Which orbitals give the best lower bound from a few operators: two As–N π bonds of AsN at 2.10 Å

AsN, with its nuclei 2.10 Å apart along z. We keep 4 electrons in 4 localized RHF/def2-TZVP orbitals, and freeze the other 36. Filled in the mean field: 1 = πx(As–N), 2 = πy(As–N). Empty: 3 = πx*(As–N), 4 = πy*(As–N).

Let a_p and b_p remove an up and a down electron from orbital p, and E_pq = a_p†a_q + b_p†b_q. Then H = Σ h_pq E_pq + ½ Σ (pq|rs) (E_pq E_rs − δ_qr E_ps) is defined by these rounded integrals, with h_pq = h_qp and (pq|rs) = (qp|rs) = (rs|pq). Any others are set to zero. That can drop small repulsion integrals, apart from their mean field, which we add to h. With that and the rounding, this H is only a model of the active space. Energies are in millihartree.
h11 = −1392, h22 = −1392, h33 = −1309, h44 = −1309, h13 = 197, h24 = 197
(11|11) = 372, (11|22) = 343, (11|33) = 381, (11|44) = 352, (22|22) = 372, (22|33) = 352, (22|44) = 381, (33|33) = 404, (33|44) = 370, (44|44) = 404
(12|12) = 14, (13|13) = 148, (14|14) = 13, (23|23) = 13, (24|24) = 148, (34|34) = 17
(11|13) = −70, (11|24) = −65, (22|13) = −65, (22|24) = −70, (33|13) = −81, (33|24) = −74, (44|13) = −74, (44|24) = −81
(12|14) = −3, (12|23) = −3, (12|34) = 14, (13|24) = 123, (14|23) = 13, (14|34) = −4, (23|34) = −4

E₀ is the lowest energy of this finite-basis H for 4 electrons with total spin 0. ⟨H⟩ is linear in the moments γ_pq = ⟨E_pq⟩ and Γ(pq|rs) = ⟨E_pq E_rs⟩ − δ_qr γ_ps, the spin-free one- and two-electron reduced density matrices (RDMs). As H is real, we can take the state to be real, with γ_pq = γ_qp and Γ(pq|rs) = Γ(rs|pq) = Γ(qp|sr). Minimizing ⟨H⟩ over all values of the moments that meet a chosen set of necessary conditions is a semidefinite program, and gives a lower bound (the variational 2-RDM method, or bootstrap).

Our operators are the excitations E_pq, the triplet excitations M_pq = √6 b_p†a_q, the singlet pairs S_pq = b_q a_p + b_p a_q, the triplet pairs T_pq = √6 a_q a_p, the hole pairs S† and T†, and c_p = √2 a_p and c†. The square roots only clear fractions. Averaging a state over all directions of its spin leaves γ and Γ unchanged, so we always do so, for trial states too. Then γ and Γ determine the averages of our operators' products. Normal ordering gives
⟨E_pq†E_rs⟩ = δ_pr γ_qs + Γ(qp|rs)
⟨M_pq†M_rs⟩ = 3δ_pr γ_qs − Γ(qp|rs) − 2Γ(qs|rp)
⟨S_pq†S_rs⟩ = Γ(pr|qs) + Γ(ps|qr)
For holes, add 2δ_pq w_rs + 2δ_rs w_pq − δ_ps w_rq − δ_rq w_ps to each Γ(pq|rs), where w = δ − γ.

The N-representability conditions that we impose are:
- Sum rules, two for the number of electrons and one for the total spin: Σ γ_pp = 4, Σ_r Γ(pq|rr) = 3γ_pq and Σ_r Γ(pr|rq) = 0.
- Box bounds: 0 ≤ γ_pp ≤ 2, 0 ≤ Γ(pp|qq) ≤ 4, and any other γ is within ±1 and Γ within ±2.
- ⟨A†A⟩ ≥ 0 for each single operator A above.
- The square O†O has ⟨O†O⟩ ≥ 0 for every real combination O of the operators in a chosen basis, so that their moment matrix ⟨A†B⟩ is positive semidefinite. It has a block for each type of operator, and the constant 1 counts as type E. Complete blocks give the P (S, T), Q (S†, T†) and G (E, M) conditions.

This H is small enough to diagonalize, so we do that first. To make a trial state, we take the main kets of the exact lowest state, and optimize and round their amplitudes. This trial state, which we don't normalize, gives an upper bound. In its kets, pq creates the singlet pair a_p†b_q† + a_q†b_p†, and pp creates a_p†b_p†.
ψ = 20|11 22⟩ − 8|11 44⟩ − 8|22 33⟩ + 5|33 44⟩ + 3|12 34⟩
Its energy is U ≈ −3639.134, and its correlation energy, counted from its first ket, is 159. The orbitals hold 1.64, 1.64, 0.36 and 0.36 electrons. By the gap we mean U minus the lower bound, and by a gain or loss a rise or fall of the lower bound. We also solve with complete blocks beforehand, and use that bound and E₀ to judge our progress and decide when to stop.

We start with an empty basis. The bound is then −5627.

A complete block is the same condition in any orbitals, but a few operators are not, and nor are the box bounds. We add up to 22 operators in these orbitals, and then start again in atom-centred orbitals that span the same space. To set that budget, we made a first run in each set of orbitals, not shown here. Each could go past 16 operators while its gap was still large, but had to stop once it had 28 or more. They added 22 and 23 respectively. We took the smallest number, but at least 16. At each step we look for single operators or small groups that would rule out the current minimizer, and shortlist them, mainly by cheap estimates that use ψ. We try each candidate by solving again, and keep the one that raises the bound most per operator. Those that we show or work through are picked afterwards: the winner, and a sample that favours large gains and violations. Choices are made before rounding, and ties or very near ties are broken arbitrarily. Gains, losses and computed bounds follow from the rounded gaps, so a very small gain or loss shows as zero. Moments, matrix entries, weights and other diagnostics are each rounded from unrounded values, so they can disagree in the last digits, or show as zero when small. Numbers are computed in floating point unless they are called proved. Proved bounds are rounded outwards, and the windows between them come from the printed numbers, as do percentages. By the minimizer we mean the optimal moments, taken near their analytic centre if they aren't unique.

The dual solution is a certificate: it writes ⟨H⟩ as the bound plus nonnegative terms, such as weighted squares. A term's slack is its value in ψ, so the slacks add up to the gap and show where the bound, or ψ, falls short. In a tight certificate, an operator's square can therefore have a large weight only if the operator nearly annihilates ψ. A certificate's split into squares isn't unique, so squares that we quote in different places can come from different splits. In tables, O combines the new operators, and perhaps some already in the basis, so that its square has a negative average at the minimizer.

Step 1. The gap is 1988. We try 22 candidates, and show 8.
Terms with most slack, taking at most one from each block: 246(2 + Γ(13|42)) has 532; 246(2 + Γ(13|24)) has 429.
The off-diagonal moments that lower the minimizer's energy most, relative to ψ, are Γ(13|42) = −2 (0.16 in ψ; coefficient 246 in ⟨H⟩, counting every term with this moment), Γ(13|24) = −2 (−0.25 in ψ; coefficient 246 in ⟨H⟩), Γ(13|33) = 2 (0.00 in ψ; coefficient −162 in ⟨H⟩) and Γ(24|44) = 2 (0.00 in ψ; coefficient −162 in ⟨H⟩).
add | O | ⟨O†O⟩ | in ψ | gain
E13, E24, E42, E44 | E42 + 0.9 E13 + 0.9 E24 − 0.9 E44 | −22 | 1.3 | 1079
E13, E42 | E13 + E42 | −4.0 | 1.4 | 249
M12, M14, M21, M23 | M12 − M14 − M21 + M23 | −82 | 2.0 | 151
M12, M14, M23 | M12 − M14 + 0.9 M23 | −39 | 1.3 | 99
M14, M21, M23 | M21 − M23 + 0.9 M14 | −39 | 1.3 | 99
M23, M41 | M23 − M41 | −12 | 3.0 | 95
S11†, S22†, S33†, S44† | S11† + S22† + S33† + S44† | −48 | 2.1 | 441
S12†, S34† | S12† + S34† | −6.0 | 0.67 | 57
We keep E13, E24, E42 and E44.

Step 2. The gap is 909. We try 23 candidates, and show 10.
(a) The minimizer has Γ(12|14) = 2 (0.00 in ψ; coefficient −6 in ⟨H⟩) and Γ(13|22) = −2 (0.00 in ψ; coefficient −130 in ⟨H⟩). For A = M21, B = M23 and C = M14,
⟨A†A⟩ = 3γ11 − 2Γ(11|22) − Γ(12|21) = 0
⟨A†B⟩ = 3γ13 − Γ(12|23) − 2Γ(13|22) = 8.50, ⟨B†B⟩ = 3γ33 − 2Γ(22|33) − Γ(23|32) = 0.38
⟨A†C⟩ = −3Γ(12|14) = −6, ⟨B†C⟩ = −2Γ(12|34) − Γ(14|32) = 6, ⟨C†C⟩ = 3γ44 − 2Γ(11|44) − Γ(14|41) = 0.38
So O = A − B + 0.9C has ⟨O†O⟩ = −38, against 1.3 in ψ.
Adding M14, M21 and M23 would constrain Γ(12|34), Γ(14|32), Γ(12|14), Γ(12|23) and Γ(13|22), whose box-bound terms have slack 56 + 52 + 12 + 5 + 3 = 128. They gain 99.
(b) The minimizer has Γ(13|24) = −2 (−0.25 in ψ; coefficient 246 in ⟨H⟩), γ11 = 0 (1.64 in ψ), γ44 = 0.13, Γ(13|31) = 0 and Γ(24|42) = 0.13. For O = E31 + 0.9 E24,
⟨O†O⟩ = [γ11 + Γ(13|31)] + 0.81[γ44 + Γ(24|42)] + 1.8Γ(13|24) = 0.00 + 0.21 − 3.60 = −3.39, against 1.4 in ψ.
Adding E31 would constrain Γ(13|13) and Γ(13|24), whose box-bound terms have slack 195 + 18 = 213. It gains 408.
(c) The minimizer has Γ(12|34) = −2 (0.00 in ψ; coefficient 28 in ⟨H⟩) and Γ(14|32) = −2 (0.00 in ψ; coefficient 26 in ⟨H⟩). For A = S13† and B = S24†,
⟨A†A⟩ = 2 − γ11 − γ33 + Γ(11|33) + Γ(13|31) = 0
⟨A†B⟩ = Γ(12|34) + Γ(14|32) = −4, ⟨B†B⟩ = 2 − γ22 − γ44 + Γ(22|44) + Γ(24|42) = 0.25
So O = A + B has ⟨O†O⟩ = −7.8, against 0.06 in ψ.
Adding S13† and S24† would constrain Γ(12|34) and Γ(14|32), whose box-bound terms have slack 56 + 52 = 108. They gain 97.
Gains from other candidates: M13 and M31 → 193; M14 and M23 → 77; M14 and M32 → 147; M21, M23 and M32 → 46; M21 and M34 → 74; S12 and S34 → 102; S13 and S24 → 97.
We keep E31, which moves an electron from πx(As–N) to πx*(As–N). To see why E13 and E31 go together, note that E13|22 33⟩ = E31|11 22⟩. These kets have amplitudes −8 and 20 in ψ, so they cancel in E13 + 0.4 E31. Its square averages to 0.046 in ψ, against 0.33 for E13 alone. The new certificate has E31 in the square of E13 + 0.83 E24 + 0.61 E31 + 0.57 E42 + …, with weight 121, and its cross terms with E31 supply 123 of the coefficient 246 of Γ(13|24) in ⟨H⟩.

Step 3. The gap is 501. We try 22 candidates, and show 7.
Terms with most slack: 28(2 + Γ(12|34)) has 56; 26(2 + Γ(14|32)) has 52; 28(2 + Γ(12|43)) has 47.
(a) The minimizer has Γ(13|33) = 2 (0.00 in ψ; coefficient −162 in ⟨H⟩), γ11 = 1.72, γ13 = 0.69, γ33 = 0.28, Γ(13|13) = −0.99, Γ(13|31) = 0.28 and Γ(33|33) = 0. For O = E33 − 0.7 E13 − 0.7 E31,
⟨O†O⟩ = [γ33 + Γ(33|33)] + 0.49[γ33 + Γ(13|31)] + 0.49[γ11 + Γ(13|31)] − 1.4Γ(13|33) − 1.4[γ13 + Γ(13|33)] + 0.98Γ(13|13) = 0.28 + 0.27 + 0.98 − 2.80 − 3.77 − 0.97 = −6.01, against 1.0 in ψ.
Adding E33 would constrain Γ(13|33) and Γ(24|33), whose box-bound terms have slack 45 + 28 = 73. It gains 69.
(b) The minimizer has Γ(12|34) = −2 (0.00 in ψ; coefficient 28 in ⟨H⟩) and Γ(14|32) = −2 (0.00 in ψ; coefficient 26 in ⟨H⟩). For A = S13† and B = S24†,
⟨A†A⟩ = 2 − γ11 − γ33 + Γ(11|33) + Γ(13|31) = 0.56
⟨A†B⟩ = Γ(12|34) + Γ(14|32) = −4, ⟨B†B⟩ = 2 − γ22 − γ44 + Γ(22|44) + Γ(24|42) = 0.58
So O = A + B has ⟨O†O⟩ = −6.9, against 0.06 in ψ.
Adding S13† and S24† would constrain Γ(12|34) and Γ(14|32), whose box-bound terms have slack 56 + 52 = 108. They gain 87.
Gains from other candidates: E22 → 3; M12, M21 and M23 → 44; M13 and M24 → 47; M14 and M23 → 75; M21, M23 and M32 → 39.
We keep E33, which counts the electrons in πx*(As–N). The new certificate has E33 in the square of E13 + 0.56 E31 + 0.55 E24 − 0.06 E33 + …, with weight 128.

Steps 4 to 11, showing only what we keep:
step | gap | add | O | ⟨O†O⟩ | in ψ | gain
4 | 432 | S13, S24 | S13 + S24 | −6.8 | 0.06 | 87
5 | 345 | S11, S22, S33, S44 | S33 + S44 + 0.8 S11 + 0.8 S22 | −30 | 0.9 | 189
6 | 155.8 | S12†, S34† | S12† + 0.8 S34† | −3.3 | 0.34 | 49.5
7 | 106.3 | S14†, S23† | S12† + 0.9 S14† + 0.9 S23† | −13 | 0.3 | 59.4
8 | 46.9 | S12, S34 | S34 + 0.4 S12 | −0.40 | 0.037 | 10.8
9 | 36.1 | M12, M21 | M12 − M21 | −9.3 | 1.3 | 9.5
10 | 26.63 | M34 | M21 + M34 | −2.2 | 1.3 | 2.82
11 | 23.81 | 1 | E24 + 0.4 E31 + 0.4 E42 + 0.5 | −0.45 | 0.40 | 3.33

With 22 operators added, the bound is −3659.61 and the gap is 20.48.

The sum-of-squares certificate for the conditions that we chose, rounded to rational numbers and verified in exact arithmetic, proves E₀ ≥ −3659.62. These are some of its main squares:
weight | operator | slack
107 | E13 + 0.7 E24 + 0.52 E42 + 0.52 E31 + … | 3.7
48 | E24 + 0.31 E31 + 0.3 E42 − 0.03 E33 + … | 4.8
22 | S44 + 0.45 S22 + 0.18 S33 + 0.14 S11 + … | 0.7
Note that E24|11 44⟩ = E42|11 22⟩. These kets have amplitudes −8 and 20 in ψ, so they cancel in E24 + 0.4 E42. Its square averages to 0.046 in ψ, against 0.33 for E24 alone.
Note that S44|11 44⟩ = S22|11 22⟩. These kets have amplitudes −8 and 20 in ψ, so they cancel in S44 + 0.4 S22. Its square averages to 0.022 in ψ, against 0.60 for S44 alone.

With the trial state, we have proved −3659.62 ≤ E₀ ≤ −3639.13, a window of 20.49, or 13% of ψ's correlation energy. Our earlier diagonalization gave E₀ ≈ −3640.06, so the lower bound is off by 19.56 and the upper by 0.93.

Now take atom-centred orbitals. In terms of the first set of orbitals χ, they are:
1 = px(As) ≈ 0.71χ1 + 0.71χ3
2 = px(N) ≈ 0.71χ1 − 0.71χ3
3 = py(As) ≈ 0.71χ2 + 0.71χ4
4 = py(N) ≈ 0.71χ2 − 0.71χ4
The integrals are rounded afresh, so E₀ may change a little:
h11 = −1154, h22 = −1547, h33 = −1154, h44 = −1547, h12 = −40, h34 = −40
(11|11) = 382, (11|22) = 236, (11|33) = 339, (11|44) = 232, (22|22) = 684, (22|33) = 232, (22|44) = 615, (33|33) = 382, (33|44) = 236, (44|44) = 684
(12|12) = 4, (13|13) = 21, (24|24) = 34, (34|34) = 4
(11|12) = −2, (11|34) = −2, (22|12) = −14, (22|34) = −12, (33|12) = −2, (33|34) = −2, (44|12) = −12, (44|34) = −14
(12|34) = 3, (13|24) = 2

As before, we first diagonalize H, solve with complete blocks, and make a trial state:
ψ = 50|12 34⟩ + 16|12 44⟩ + 16|13 24⟩ + 16|22 34⟩ + 15|11 44⟩ + 15|22 33⟩ + 14|11 34⟩ + 14|12 33⟩ + 4|22 44⟩
Its energy is U ≈ −3635.308, and its correlation energy, counted from the determinant of its most occupied natural orbitals, is 163. The orbitals hold 0.99, 1.01, 0.99 and 1.01 electrons.

With the same starting basis, the bound is −4528.

Step 1. The gap is 893. We try 22 candidates, and show 7.
Terms with most slack: the square of T24 with weight 40 has 73; the square of T13† with weight 40 has 73.
Off the diagonal, the energy is lowered most by Γ(24|24) = −2 (0.00 in ψ; coefficient 34 in ⟨H⟩), Γ(12|22) = 2 (0.32 in ψ; coefficient −28 in ⟨H⟩), Γ(34|44) = 2 (0.32 in ψ; coefficient −28 in ⟨H⟩) and Γ(13|13) = −2 (0.00 in ψ; coefficient 21 in ⟨H⟩).
Gains from some candidates: E33 and E44 → 8; E43 and E44 → 46; M12 and M22 → 48; M12 and M34 → 12; M34 and M43 → 8; S12 and S22 → 48; S22 and S44 → 68.
A larger group can help where its members can't. So when progress is slow, we may also add many of a block's operators at once, and repeatedly drop those that the certificate needs least. Of the groups along the way that are small enough for one step (never over 14) and keep over 15% of the gain that the pruning starts with, we take the one that gains most per operator. Blocks that are hardly violated or lack fewer than four operators are left out. A dash means that the operators added gain too little to be worth pruning, or that pruning left no such group.
block | lowest eigenvalue if complete | missing operators | gain from all | group left by pruning | its gain | per operator
E | −10 | 17 | 839 | 1, E22, E44 | 435 | 145
M | −11 | 16 | 465 | M12, M13, M14, M21, M22, M23, M24, M31, M32, M33, M34, M42 | 436 | 36
S | −8.5 | 10 | 385 | S12, S22, S34, S44 | 164 | 41
S† | −8.2 | 10 | 379 | S11†, S12†, S13†, S14†, S22†, S23†, S24†, S33†, S34†, S44† | 379 | 38
T | −4.4 | 6 | 161 | T13, T14, T23, T24 | 161 | 40
T† | −4.4 | 6 | 161 | T13†, T14†, T23†, T24† | 161 | 40
We keep the constant, E22 and E44.

Step 2. The gap is 458. We try 22 candidates, and show 9.
Terms with most slack: 34(2 + Γ(24|24)) has 68; the square of E22 + E44 − 2 with weight 228 has 42.
Off the diagonal, the energy is lowered most by Γ(24|24) = −2 (0.00 in ψ; coefficient 34 in ⟨H⟩), Γ(12|22) = 2 (0.32 in ψ; coefficient −28 in ⟨H⟩), Γ(34|44) = 2 (0.32 in ψ; coefficient −28 in ⟨H⟩) and Γ(13|13) = −2 (0.00 in ψ; coefficient 21 in ⟨H⟩).
add | O | ⟨O†O⟩ | in ψ | gain
E12, E21 | E21 − E22 + 0.9 E12 | −10 | 2.0 | 129
E21, E34, E43 | E21 − E22 + 0.9 E34 + 0.9 E43 | −20 | 3.4 | 224
E21, E43 | E21 − E22 + 0.9 E43 | −10 | 2.5 | 153
E43 | E43 − E44 | −4.0 | 1.0 | 68
M12, M21 | M12 − M21 | −10 | 1.7 | 7
M12, M34 | M12 − M34 | −10 | 1.8 | 10
M13, M14, M24 | M13 − M14 − M24 | −23 | 3.3 | 25
M31, M32, M42 | M31 − M32 − M42 | −23 | 3.3 | 25
S22†, S44† | S22† + S44† | −8.0 | 0.49 | 68
We keep E21 and E43.

Step 3. The gap is 305. We try 22 candidates, and show 11.
Terms with most slack: 34(2 + Γ(24|24)) has 68; 21(2 + Γ(13|13)) has 42; 100(1 − γ12) has 40.
(a) The minimizer has Γ(12|34) = −2 (0.24 in ψ; coefficient 6 in ⟨H⟩) and Γ(12|12) = −2 (0.10 in ψ; coefficient 4 in ⟨H⟩). For A = E12, B = E21, C = E43 and D = 1,
⟨A†A⟩ = γ22 + Γ(12|21) = 1.67
⟨A†B⟩ = Γ(12|12) = −2, ⟨B†B⟩ = γ11 + Γ(12|21) = 1.67
⟨A†C⟩ = Γ(12|34) = −2, ⟨B†C⟩ = Γ(12|43) = 0.33, ⟨C†C⟩ = γ33 + Γ(34|43) = 1.67
⟨A†D⟩ = γ12 = 1, ⟨B†D⟩ = γ12 = 1, ⟨C†D⟩ = γ34 = 1, ⟨D†D⟩ = 1
So O = A + 0.7B + 0.7C − 0.8D has ⟨O†O⟩ = −5.2, against 2.9 in ψ.
Adding E12 would constrain γ12, Γ(12|34) and Γ(12|12), whose box-bound terms have slack 40 + 13 + 8 = 61. It gains 71.
(b) The minimizer has Γ(24|24) = −2 (0.00 in ψ; coefficient 34 in ⟨H⟩), γ22 = 1, γ44 = 1, Γ(22|44) = 1.00 and Γ(24|42) = −1.00. For O = M24 − M42,
⟨O†O⟩ = [3γ44 − 2Γ(22|44) − Γ(24|42)] + [3γ22 − 2Γ(22|44) − Γ(24|42)] + 6Γ(24|24) = 2.00 + 2.00 − 12.00 = −8.00, against 3.8 in ψ.
Adding M24 and M42 would constrain Γ(24|24), whose box-bound term has slack 68. They gain 45.
Gains from other candidates: E11 → 1; E34 → 71; M12 and M21 → 7; M13 and M31 → 28; M34 and M43 → 7; S11 and S22 → 8; S22 and S44 → 68; S11† and S22† → 8; S22† and S44† → 68.
We keep E12, which moves an electron from px(N) to px(As).

Steps 4 to 12, showing only what we keep:
step | gap | add | O | ⟨O†O⟩ | in ψ | gain
4 | 234.4 | E34 | E22 − 0.9 E34 − 0.9 E43 | −3.6 | 1.9 | 44.9
5 | 189.5 | E24, E42 | E24 + E42 | −3.9 | 0.40 | 65.5
6 | 124.0 | E13, E31 | E13 + E24 + E31 | −11 | 0.2 | 52.1
7 | 71.9 | E11 | E11 − 0.6 E22 − 0.5 E12 | −0.31 | 0.23 | 12.5
8 | 59.4 | M12, M21, M22 | M12 − M21 + 0.4 M22 | −5.2 | 0.69 | 16.8
9 | 42.6 | S33, S44 | S33 + S44 | −2.2 | 0.95 | 5.2
10 | 37.4 | S34 | S33 + S44 − 0.7 S34 | −1.5 | 0.04 | 5.9
11 | 31.5 | E23, E32, E41 | E42 + 0.9 E24 − 0.9 E41 − 0.8 E23 + 0.7 E32 | −1.7 | 1.0 | 4.7
12 | 26.81 | S22 | S22 + S33 | −1.2 | 0.54 | 1.90

With 22 operators added, the bound is −3660.22 and the gap is 24.91.

The sum-of-squares certificate for the conditions that we chose, rounded to rational numbers and verified in exact arithmetic, proves E₀ ≥ −3660.22. These are some of its main squares:
weight | operator | slack
303 | E22 + 0.88 E44 − 0.14 E21 − 1.88 + … | 3.5
65 | E44 + 0.28 E34 − 0.24 E43 − 1.12 + … | 2.8
36 | E11 − 0.3 E12 + 0.2 E21 − 0.85 + … | 2.1

With the trial state, we have proved −3660.22 ≤ E₀ ≤ −3635.30, a window of 24.92, or 15% of ψ's correlation energy. Our earlier diagonalization gave E₀ ≈ −3636.23, so the lower bound is off by 23.99 and the upper by 0.93.

Each set of orbitals has its own trial state, and complete blocks would leave them gaps of 7.76 and 7.59. So to compare them, we give how far each gap is above that:
operators added, at most | localized orbitals | atom-centred orbitals
0 | 1980 | 885
4 | 901 | 450
9 | 337 | 116.4
13 | 148.0 | 51.8
18 | 28.3 | 23.9
22 | 12.72 | 17.32